Entropy of the lattice gas with at most three particles to a bond on the checkerboard lattice

The infinite checkerboard lattice has sites A and B in each cell (x,y). The bonds are A–A(1,0), A–B, A–B(1,0), A–B(0,−1), A–B(1,−1), B–B(0,1) and their translates, where a bare letter means cell 0. Each site holds n = 0 to 3 particles, and cᵢⱼ is 1 if nᵢ + nⱼ > 3 and otherwise 0. The Boltzmann weight has a factor (1 − cᵢⱼ) for each bond. Z sums these weights on a box of N sites with free boundaries. Bound p = lim (ln Z)/N, the entropy per site.

Bounds are rounded outwards (lower ones down, upper ones up). Gaps and percentages come from the printed numbers.

Label sublattices by y mod 2, and give the states 0, 1, 2, 3 independent probabilities (1/2, 1/2, 0, 0) on A and B₀; (1/3, 1/3, 1/3, 0) on B₁, which breaks no exclusion. No state has an entropy above p, so p ≥ 0.7945.

Order the sites by y, then x, then letter, and write the weight as a product of one factor W per site, which depends on that site and on a few earlier ones, its shield. Summing over the last site turns its W into a number R(shield), and so on backwards, so each site multiplies Z by between min R and max R. Moving a positive factor from some sites in one W to their translates in another leaves p unchanged, and can make R more even. Each site is numbered 0, and its shield 1, 2, … is the first k of its list.
A: A(−1,0), B(1,−1), B(0,−1), B(2,−1), B(−1,0), B(3,−1)
B: A, A(−1,0), B(0,−1), B(−1,0), B(−2,0), B(1,−1)
States that break an exclusion within the shield cannot occur, and are left out.

With nothing moved, only the sites that interact with site 0 matter.
A: With the exclusion already obeyed on 1–3, W = (1 − c₀₁)(1 − c₀₂)(1 − c₀₃). The 40 sums run from R(003) = 1 to R(000) = 4.
B: With the exclusion already obeyed on 1–2, 1–3 and 2–3, W = (1 − c₀₁)(1 − c₀₂)(1 − c₀₃), so R(000) = 4, R(001) = R(010) = R(011) = R(100) = R(101) = R(110) = R(111) = 3, R(003) = R(030) = R(300) = 1, and otherwise R = 2.
Hence 1 × 1 ≤ e^(2p) ≤ 4 × 4, and 0.000 ≤ p ≤ 1.387.

At k = 3, move factors from 2 of A to 0 of B; 1 of A to 0 of A; 3 of A to 0 of B; 1 of B to 0 of A; 2 of B to 0 of A and 3 of B to 0 of B.
A: With the exclusion already obeyed on 1–3, W = (1 − c₀₁)(1 − c₀₂)(1 − c₀₃) · (10/9)^(−2n₀² + n₂) · (24/25)^(n₀² − n₁² − n₃²). The 40 sums run from R(030) = 1.372 to R(122) = 1.514 + 1.177 = 2.691.
B: With the exclusion already obeyed on 1–2, 1–3 and 2–3, W = (1 − c₀₁)(1 − c₀₂)(1 − c₀₃) · (9/10)^(n₀ + n₀² − n₁² − n₂² − n₃²) · (24/25)^(n₀²), so R(000) = 1 + 0.778 + 0.451 + 0.196 = 2.425, R(001) = R(010) = R(100) = 2.477, R(002) = R(020) = R(200) = 2.709, R(003) = R(030) = R(300) = 2.581, R(011) = R(101) = R(110) = 2.752, R(111) = 3.058, R(112) = R(121) = R(211) = 1.882 + 1.463 = 3.345, and otherwise R = 3.010.
Hence, rounding outwards, 1.371 × 2.424 ≤ e^(2p) ≤ 2.692 × 3.345, and 0.600 ≤ p ≤ 1.099.

Next, arbitrary moved factors are optimized for each side separately, the lower one by a local search. The upper bound is then the Markov entropy decomposition, which replaces the entropy per site by that of a site given its shield. Gaps are relative to Δ ≈ 0.924, the midpoint of the best bounds.
k | shield states | p ≥ | p ≤ | gap/Δ | time
3 | 63 | 0.920 | 0.939 | 2.1% | 0.1 s
4 | 233 | 0.9211 | 0.9274 | 0.68% | 0.2 s
5 | 772 | 0.9211 | 0.9271 | 0.65% | 0.5 s
6 | 2,828 | 0.9211 | 0.9267 | 0.61% | 3 s

Adding B(2,−1) for A and B(−1,0) for B at k = 4 divides the gap by 3.0, while adding B(−1,0) for A and B(−2,0) for B at k = 5 removes 4.8% of it. The Bethe approximation, 0.9348, lies 0.88% of Δ above the best upper bound. At k = 4, the upper bound is 1.387 with nothing moved, 0.9509 with one-site factors, 0.9302 with pairs and 0.9274 with triples, as with all factors.

The local distribution that attains the k = 6 upper bound has, uncertified, ⟨nᵢ⟩ = 0.696, against 0.625 in the product state. With an added weight w^(nᵢ) for each site, the bounds on p are these.
w | product state ≥ | k = 4 ≥ | k = 4 ≤
4/5 | 0.663 | 0.7758 | 0.7799
7/8 | 0.714 | 0.8323 | 0.8372
10/11 | 0.736 | 0.8572 | 0.8625
1 | 0.794 | 0.9211 | 0.9274
11/10 | 0.855 | 0.9870 | 0.9953
8/7 | 0.881 | 1.0146 | 1.0234
5/4 | 0.942 | 1.0810 | 1.0909